A waveguide of width 3 with three bulges

x | 0 | 2 | 4 | 5 | 7 | 9 | 13 | 14 | 20 | 22 | 25
ceiling | 3 | 2 | 4 | 2 | 1 | 3 | 5 | 3 | 6 | 6 | 3
floor | 0 | 0 | 0 | 0 | 0 | 0 | 0 | 0 | 0 | 0 | 0

Two hard walls run straight between these heights, and level beyond them. Bound the eigenvalues λₙ of −∇² below the continuum.

Bounds are rounded outwards (lower ones down, upper ones up), and all levels with the potential V are rounded down. Gaps and percentages come from the printed numbers.

The continuum's edge is π²/9 = 1.096623. A cross-section of width w costs at least V = π²/w², so the lowest level of −f″ + Vf is a lower bound. Trial states f(x) times the local transverse ground state instead see W = V + (π²(a² + ab + b²)/3 + (a − b)²/4)/w², where a and b are the floor's and ceiling's slopes. So every level of −f″ + Wf is an upper bound (Born–Huang).

x | w | a, b | Ww²
0 to 2 | 3 to 2 | 0, −1/2 | 13π²/12 + 1/16 = 10.75
2 to 4 | 2 to 4 | 0, 1 | 4π²/3 + 1/4 = 13.41
4 to 5 | 4 to 2 | 0, −2 | 7π²/3 + 1 = 24.03
5 to 7 | 2 to 1 | 0, −1/2 | 13π²/12 + 1/16 = 10.75
7 to 9 | 1 to 3 | 0, 1 | 4π²/3 + 1/4 = 13.41
9 to 13 | 3 to 5 | 0, 1/2 | 13π²/12 + 1/16 = 10.75
13 to 14 | 5 to 3 | 0, −2 | 7π²/3 + 1 = 24.03
14 to 20 | 3 to 6 | 0, 1/2 | 13π²/12 + 1/16 = 10.75
20 to 22 | 6 | 0, 0 | π² = 9.870
22 to 25 | 6 to 3 | 0, −1 | 4π²/3 + 1/4 = 13.41

At the energy edge − κ², the solution that decays on the left starts with f′/f = κ. By Sturm, a level lies lower exactly if f has a node or ends with f′/f < −κ. In unit steps, integrate with each step's least V at κ = 0.85, and with its largest W at κ = 0.78. The integration carries unrounded values.

to x | w there | least V | f′/f | largest W | f′/f
1 | 5/2 | 1.097 | 0.850 | 1.721 | 1.069
2 | 2 | 1.579 | 1.067 | 2.689 | 1.459
3 | 3 | 1.097 | 0.886 | 3.352 | 1.684
4 | 4 | 0.617 | 0.610 | 1.490 | 1.072
5 | 2 | 0.617 | 0.533 | 6.007 | 2.333
6 | 3/2 | 2.467 | 1.375 | 4.780 | 2.076
7 | 1 | 4.386 | 1.990 | 10.755 | 3.202
8 | 2 | 2.467 | 1.472 | 13.409 | 3.594
9 | 3 | 1.097 | 0.938 | 3.352 | 1.734
10 | 7/2 | 0.806 | 0.722 | 1.195 | 0.957
11 | 4 | 0.617 | 0.567 | 0.878 | 0.704
12 | 9/2 | 0.487 | 0.437 | 0.672 | 0.528
13 | 5 | 0.395 | 0.319 | 0.531 | 0.375
14 | 3 | 0.395 | 0.258 | 2.670 | 1.388
15 | 7/2 | 0.806 | 0.519 | 1.195 | 0.921
16 | 4 | 0.617 | 0.502 | 0.878 | 0.697
17 | 9/2 | 0.487 | 0.412 | 0.672 | 0.525
18 | 5 | 0.395 | 0.307 | 0.531 | 0.374
19 | 11/2 | 0.326 | 0.197 | 0.430 | 0.228
20 | 6 | 0.274 | 0.078 | 0.356 | 0.072
21 | 6 | 0.274 | −0.024 | 0.274 | −0.148
22 | 6 | 0.274 | −0.131 | 0.274 | −0.450
23 | 5 | 0.274 | −0.271 | 0.536 | −0.722
24 | 4 | 0.395 | −0.342 | 0.838 | −1.161
25 | 3 | 0.617 | −0.171 | 1.490 | −3.429

The first ends above −0.85 with no node, so no level is below 0.3741. The second ends below −0.78, so λ₁ ≤ 0.4883. These and finer steps give these levels, where with V only the first is a bound:

step | levels with V | with W
1 | 0.3858, 0.5932, 0.7000, 0.9631 | 0.4867, 0.8655, 1.09144
1/4 | 0.4051, 0.6566, 0.7522, 1.0187 | 0.4573, 0.7997, 0.9513
1/32 | 0.4115, 0.6766, 0.7714, 1.0358 | 0.4500, 0.7816, 0.9190

Cutting off a lead 1.5 widths down with a Robin wall of coefficient κ leaves a tail that costs at least its threshold minus κ². So λₙ is at least the smaller of that and the cut region's n-th level, which finite elements bound by Lehmann–Goerisch. The same functions, with tails that decay at the rate κ, give upper bounds. Binding is the edge minus the upper bound.

n | κ | lower | upper | binding/edge | gap/binding
1 | 0.8097 | 0.440786 | 0.440787 | 59.8% | 0.00015%
2 | 0.5927 | 0.745194 | 0.745208 | 32.0% | 0.0040%
3 | 0.4977 | 0.848830 | 0.848841 | 22.6% | 0.0044%
4 | 0.1831 | 1.06304 | 1.06306 | 3.06% | 0.060%

Neumann cuts at x = 0 and 25 leave level 5 at or above 1.326, so exactly four levels lie below the edge. Of the binding energies of the first four, in steps of 1/32, V gives 104%, 120%, 131% and 181%, and W gives 99%, 90%, 72% and nothing.